Ground-state bootstrap of an anharmonic well in a magnetic field

A spinless particle of unit mass and charge moves in ℝ², with ħ = 1, in a uniform field B = 3 across the plane. H = ½(p − A)² + V, with A = ½B(−y, x) and
  V = (x² − 1)² + 3y² + 3x²y².
Bound the ground energy E₀ on both sides.

Bounds, including those on trial energies, are rounded outwards (lower ones down, upper ones up). Widths, growth factors and percentages come from the printed numbers, and keep two significant digits.

Expanded,
  H = 0.5p_x² + 0.5p_y² − 1.5xp_y + 1.5yp_x + x⁴ + 3x²y² − 0.875x² + 4.125y² + 1.
Means are averaged over the symmetries (x, y) → (−x, −y); y → −y with complex conjugation. The equations of motion are
  i[H, x] = p_x + 1.5y
  i[H, y] = p_y − 1.5x
  i[H, p_x] = 1.5p_y − 4x³ − 6xy² + 1.75x
  i[H, p_y] = −1.5p_x − 6x²y − 8.25y
and stationarity gives
  O = xy: ⟨xp_y⟩ + ⟨yp_x⟩ − 1.5⟨x²⟩ + 1.5⟨y²⟩ = 0
  O = xp_x: ⟨p_x²⟩ + 1.5⟨xp_y⟩ + 1.5⟨yp_x⟩ − 4⟨x⁴⟩ − 6⟨x²y²⟩ + 1.75⟨x²⟩ = 0
  O = yp_y: ⟨p_y²⟩ − 1.5⟨xp_y⟩ − 1.5⟨yp_x⟩ − 6⟨x²y²⟩ − 8.25⟨y²⟩ = 0
No operator lowers the ground energy, so ⟨O†[H, O]⟩ ≥ 0:
  O = x − iy: −⟨xp_y⟩ + ⟨yp_x⟩ + 1.5⟨x²⟩ + 1.5⟨y²⟩ + 1 ≥ 0
  O = p_x + ip_y: −1.5⟨p_x²⟩ − 1.5⟨p_y²⟩ + 4⟨x³p_y⟩ − 6⟨x²yp_x⟩ + 6⟨xy²p_y⟩ − 1.75⟨xp_y⟩ − 8.25⟨yp_x⟩ + 9⟨x²⟩ + 3⟨y²⟩ + 3.25 ≥ 0
  O = p_x − ip_y: 1.5⟨p_x²⟩ + 1.5⟨p_y²⟩ − 4⟨x³p_y⟩ + 6⟨x²yp_x⟩ − 6⟨xy²p_y⟩ + 1.75⟨xp_y⟩ + 8.25⟨yp_x⟩ + 9⟨x²⟩ + 3⟨y²⟩ + 3.25 ≥ 0
  O = p_x − ix: −⟨p_x²⟩ + 1.5⟨xp_y⟩ − 1.5⟨yp_x⟩ − 4⟨x⁴⟩ − 6⟨x²y²⟩ + 7.75⟨x²⟩ + 3⟨y²⟩ − 0.375 ≥ 0
  O = p_y − iy: −⟨p_y²⟩ + 1.5⟨xp_y⟩ − 1.5⟨yp_x⟩ − 6⟨x²y²⟩ + 3⟨x²⟩ − 8.25⟨y²⟩ + 4.625 ≥ 0
Products of x and p are Weyl-ordered.

The lowest Landau level and V ≥ 0 give E₀ ≥ 1.5. With mixed moments, H equals 1.9 + 3x²y² + Σ v†Gv, where the positive pivots of G's Gaussian elimination show that it is a sum of squares:
  v = (x², 1), G = [1, −1.0295; −1.0295, 1.1406], pivots ≈ 1.0, 0.081
    v†Gv = x⁴ − 2.059x² + 1.1406
  v = (p_y, ip_x, iy, x), G = [0.5, −0.3659, −1.379, −0.75; −0.3659, 0.5, 0.75, 0.6616; −1.379, 0.75, 4.125, 1.942; −0.75, 0.6616, 1.942, 1.184], pivots ≈ 0.50, 0.23, 0.033, 0.0042
    v†Gv = 0.5p_x² + 0.5p_y² − 1.5xp_y + 1.5yp_x + 1.184x² + 4.125y² − 2.0406
So E₀ ≥ 1.9.

By themselves, squares O†O with O above weight 2 add nothing, since their leading terms can't cancel. They count in the rows that impose both ⟨O†O⟩ ≥ 0 and ⟨O†[H, O]⟩ ≥ 0. The weights are 1 for x and y and 2 for each momentum. The table has the least and greatest ⟨H⟩ that the constraints allow, for all O up to a weight, from exactly checked semidefinite duals. The width between them is relative to E₀ − min V ≈ 2.87.

constraints | free moments | lower | upper | width | seconds
squares only | 9 | 1.98 | none | — | 0.06
both, weight 2 | 7 | 1.98 | 3.27 | 0.45 | 0.07
both, weight 3 | 15 | 2.856 | 3.01 | 0.054 | 0.1
both, weight 4 | 24 | 2.872230 | 2.8739 | 5.8×10⁻⁴ | 0.3
both, weight 5 | 39 | 2.87231369 | 2.8723156 | 6.7×10⁻⁷ | 1

A trial state with 46 oscillator states a mode gives E₀ ≤ 2.87231389. With constraints left out at weight 4, each bound's distance from the opposite end of the best interval, [2.87231369, 2.87231389], grows by the factor in brackets:

restriction | lower | upper
momenta appear in no product | 2.824 (×580) | 3.10 (×140)
no product of two momenta | 2.8712 (×13) | 2.910 (×24)
no O above weight 2 mixes variables | 2.851 (×250) | 2.957 (×53)
⟨O†[H, O]⟩ ≥ 0 only to weight 3, stationarity kept | 2.856 (×190) | 3.01 (×87)
⟨O†O⟩ only to weight 3 | 2.8707 (×19) | 2.937 (×41)

With ⟨H⟩ at most the trial state's energy, the constraints bound other means, beside uncertified values.

mean of | certified at weight 4 | an optimum with squares only
L = xp_y − yp_x | [0.2546, 0.2568] | 1.02
x² + y² | [0.5808, 0.5821] | 1.17
x² − y² | [0.3105, 0.3120] | 0.89
(x² + y²)² | [0.6386, 0.6405] | not fixed

The trial states (x + iy)ᵐ exp(−(x² + y²)/4v) have energies
  m = 0: 0.25/v + 1 + 3.25v + 6v² ≤ 3.138 at v = 0.21
  m = 1: 0.5/v − 0.5 + 6.5v + 18v² ≤ 4.017 at v = 0.19
At B = 0, weight 4 and a trial state put the ground energy in [2.36297, 2.36316], so the diamagnetic shift is in [0.509153, 0.509344]. Keeping the zero-field state adds B²⟨x² + y²⟩/8 ≈ 0.721, which is 42% above the shift's upper bound. In other fields, at weight 4:

B | E₀ | ⟨xp_y − yp_x⟩
1.5 | [2.5001, 2.5053] | [0.1093, 0.1147]
4.5 | [3.3971, 3.4005] | [0.472, 0.485]
6 | [4.004, 4.023] | [0.80, 0.91]